Counting the bound states of the well r²e^(−r) + 4e^(−4r)

In the continuum in three dimensions, H = −∇² + V(r) (ħ = 1, mass ½), with V(r) = −15(r²e^(−r) + 4e^(−4r)). For E = 0, −2 and −5, limit the number N(ℓ) of levels below E with angular momentum ℓ, and the total Σ(2ℓ + 1)N(ℓ).

Limits and their constants are rounded outwards to the digits shown (lower ones down, upper ones up), before being turned into whole counts. The tables' limits and the percentages come from the printed numbers.

In t = ln r, N(ℓ) counts the levels of −d²/dt² − q below −λ², where λ = ℓ + ½ and q = r²(E − V). At E = 0, q = 15r⁴e^(−r) + 60r²e^(−4r), which peaks at r ≈ 4.0. As q ≤ 70.34 ≤ 8.5², only ℓ ≤ 7 can count (Hardy). Each nodal interval needs its own share of ∫q₊^p dt, where q₊ = max(q, 0) (Bargmann for p = 1, otherwise Glaser–Martin–Grosse–Thirring):
∫q₊ dt = 375/4 = 93.75, times 1/2, gives N ≤ 46.88/λ
∫q₊² dt = 4448.7849375, times 3/16, gives N ≤ 834.2/λ³
∫q₊⁴ dt ≈ 1.5421×10⁷, times 945/8192, gives N ≤ 1779000/λ⁷
Solvable wells in t, with y ∝ r^b, give both limits. Pöschl and Teller's c + Ay/(1 + y)² has ⌈(√(A + b²/4) − 2√(λ² − c))/b − ½⌉ levels. A negative count means none. Interval arithmetic proves:
(a) Aimed at ℓ = 5, y = (r/3.9)^(5/2) allows q ≥ −26.34 + 384y/(1 + y)², so N ≥ ⌈7.354 − 4√(λ² + 26.34)/5⌉.
(b) Aimed at ℓ = 0, y = (r/3.5)³ allows q ≥ −4.49 + 268y/(1 + y)², so N ≥ ⌈4.979 − 2√(λ² + 4.49)/3⌉.
(c) Aimed at ℓ = 5, y = (r/3.9)³ allows q ≤ 4.68 + 268y/(1 + y)², so N ≤ ⌈4.980 − 2√(λ² − 4.68)/3⌉ for λ² > 4.68.
(d) Aimed at ℓ = 0, y = (r/3.5)² allows q ≤ 0.22 + 292y/(1 + y)², so N ≤ ⌈8.059 − √(λ² − 0.22)⌉.
The table has the three integral limits that depend on λ, which are to be rounded down, and the lettered ones, which are to be rounded up. Then come the range that all the limits prove, and the true N from a validated node count.
ℓ | p=1 | p=2 | p=4 | (a) | (b) | (c) | (d) | proved | N
0 | 93.8 | 6680 | 228000000 | 3.22 | 3.52 | none | 7.89 | 4–8 | 5
1 | 31.3 | 248 | 105000 | 3.07 | 3.24 | none | 6.64 | 4–7 | 5
2 | 18.8 | 53.4 | 2920 | 2.78 | 2.79 | 4.15 | 5.61 | 3–5 | 4
3 | 13.4 | 19.5 | 277 | 2.38 | 2.25 | 3.15 | 4.60 | 3–4 | 3
4 | 10.5 | 9.16 | 47.7 | 1.89 | 1.66 | 2.35 | 3.59 | 2–3 | 3
5 | 8.53 | 5.02 | 11.7 | 1.33 | 1.04 | 1.61 | 2.58 | 2 | 2
6 | 7.22 | 3.04 | 3.63 | 0.72 | 0.42 | 0.90 | 1.58 | 1 | 1
7 | 6.26 | 1.98 | 1.34 | 0.08 | −0.22 | 0.20 | 0.58 | 1 | 1
The total, 138, is bracketed by 4 + 12 + 15 + 21 + 18 + 22 + 13 + 15 = 120 and 8 + 21 + 25 + 28 + 27 + 22 + 13 + 15 = 159. For ℓ ≤ 7, Bargmann alone allows 726, and all the integrals 557. Numerically, as λ rises from ½, N drops at λ ≈ 1.510, 3.072, 4.694, 6.231 and 7.697. These have Σλ ≈ 23.204 and Σλ³ ≈ 833.78, which are 49% and 99.9% of their Lieb–Thirring limits, 46.88 and 834.2.

At E = −2, q = −2r² + 15r⁴e^(−r) + 60r²e^(−4r), which peaks at r ≈ 3.3 and vanishes at 5.38. As q ≤ 43.85 ≤ 7.5², only ℓ ≤ 6 can count. The integrals are about 45.395, 1332.0 and 1815200, so N ≤ 22.70/λ, 249.8/λ³ and 209400/λ⁷.
Morse's c + A(2y − y²) has ⌈(√A − √(λ² − c))/|b| − ½⌉ levels.
(a) Aimed at ℓ = 4, y = r/3.3 allows q ≥ −77.45 + 120(2y − y²), so N ≥ ⌈10.454 − √(λ² + 77.45)⌉.
(b) Aimed at ℓ = 0, y = (r/3.6)² allows q ≥ −1.52 + 41(2y − y²), so N ≥ ⌈2.701 − √(λ² + 1.52)/2⌉.
(c) Aimed at ℓ = 4, y = (r/3.2)⁴ allows q ≤ 7.25 + 152y/(1 + y)², so N ≤ ⌈2.623 − √(λ² − 7.25)/2⌉ for λ² > 7.25.
(d) Aimed at ℓ = 0, y = (r/2.8)² allows q ≤ 0.18 + 184y/(1 + y)², so N ≤ ⌈6.301 − √(λ² − 0.18)⌉.
ℓ | p=1 | p=2 | p=4 | (a) | (b) | (c) | (d) | proved | N
0 | 45.4 | 2000 | 26900000 | 1.63 | 2.03 | none | 6.04 | 3–7 | 3
1 | 15.2 | 74.1 | 12300 | 1.52 | 1.73 | none | 4.87 | 2–5 | 3
2 | 9.08 | 15.99 | 344 | 1.30 | 1.30 | none | 3.84 | 2–4 | 2
3 | 6.49 | 5.83 | 32.6 | 0.98 | 0.84 | 1.51 | 2.83 | 1–2 | 2
4 | 5.05 | 2.75 | 5.61 | 0.56 | 0.36 | 0.83 | 1.83 | 1 | 1
5 | 4.13 | 1.51 | 1.38 | 0.07 | −0.12 | 0.23 | 0.82 | 1 | 1
6 | 3.50 | 0.91 | 0.43 | −0.49 | −0.61 | −0.33 | −0.18 | 0 | 0
The total, 56, is bracketed by 3 + 6 + 10 + 7 + 9 + 11 = 46 and 7 + 15 + 20 + 14 + 9 + 11 = 76.

At E = −5, q = −5r² + 15r⁴e^(−r) + 60r²e^(−4r), which peaks at r ≈ 2.7 and vanishes at 3.73. As q ≤ 17.17 ≤ 4.5², only ℓ ≤ 3 can count. The integrals are about 15.056, 158.59 and 32764, so N ≤ 7.528/λ, 29.74/λ³ and 3780/λ⁷.
(a) Aimed at ℓ = 2, y = (r/2.7)² allows q ≥ −5.49 + 22(2y − y²), so N ≥ ⌈1.845 − √(λ² + 5.49)/2⌉.
(b) Aimed at ℓ = 0, y = (r/2.8)^(5/2) allows q ≥ −0.8 + 16(2y − y²), so N ≥ ⌈1.100 − 2√(λ² + 0.8)/5⌉.
(c) Aimed at ℓ = 2, y = (r/2.5)⁶ allows q ≤ 3.55 + 64y/(1 + y)², so N ≤ ⌈0.925 − √(λ² − 3.55)/3⌉ for λ² > 3.55.
(d) Aimed at ℓ = 0, y = r/2.3 allows q ≤ 18(2y − y²), so N ≤ ⌈3.743 − λ⌉.
ℓ | p=1 | p=2 | p=4 | (a) | (b) | (c) | (d) | proved | N
0 | 15.1 | 238 | 484000 | 0.64 | 0.69 | none | 3.25 | 1–4 | 2
1 | 5.02 | 8.82 | 222 | 0.45 | 0.40 | none | 2.25 | 1–3 | 1
2 | 3.02 | 1.91 | 6.20 | 0.13 | 0.03 | 0.38 | 1.25 | 1 | 1
3 | 2.16 | 0.70 | 0.59 | −0.27 | −0.35 | −0.05 | 0.25 | 0 | 0
The total, 10, is bracketed by 1 + 3 + 5 = 9 and 4 + 9 + 5 = 18.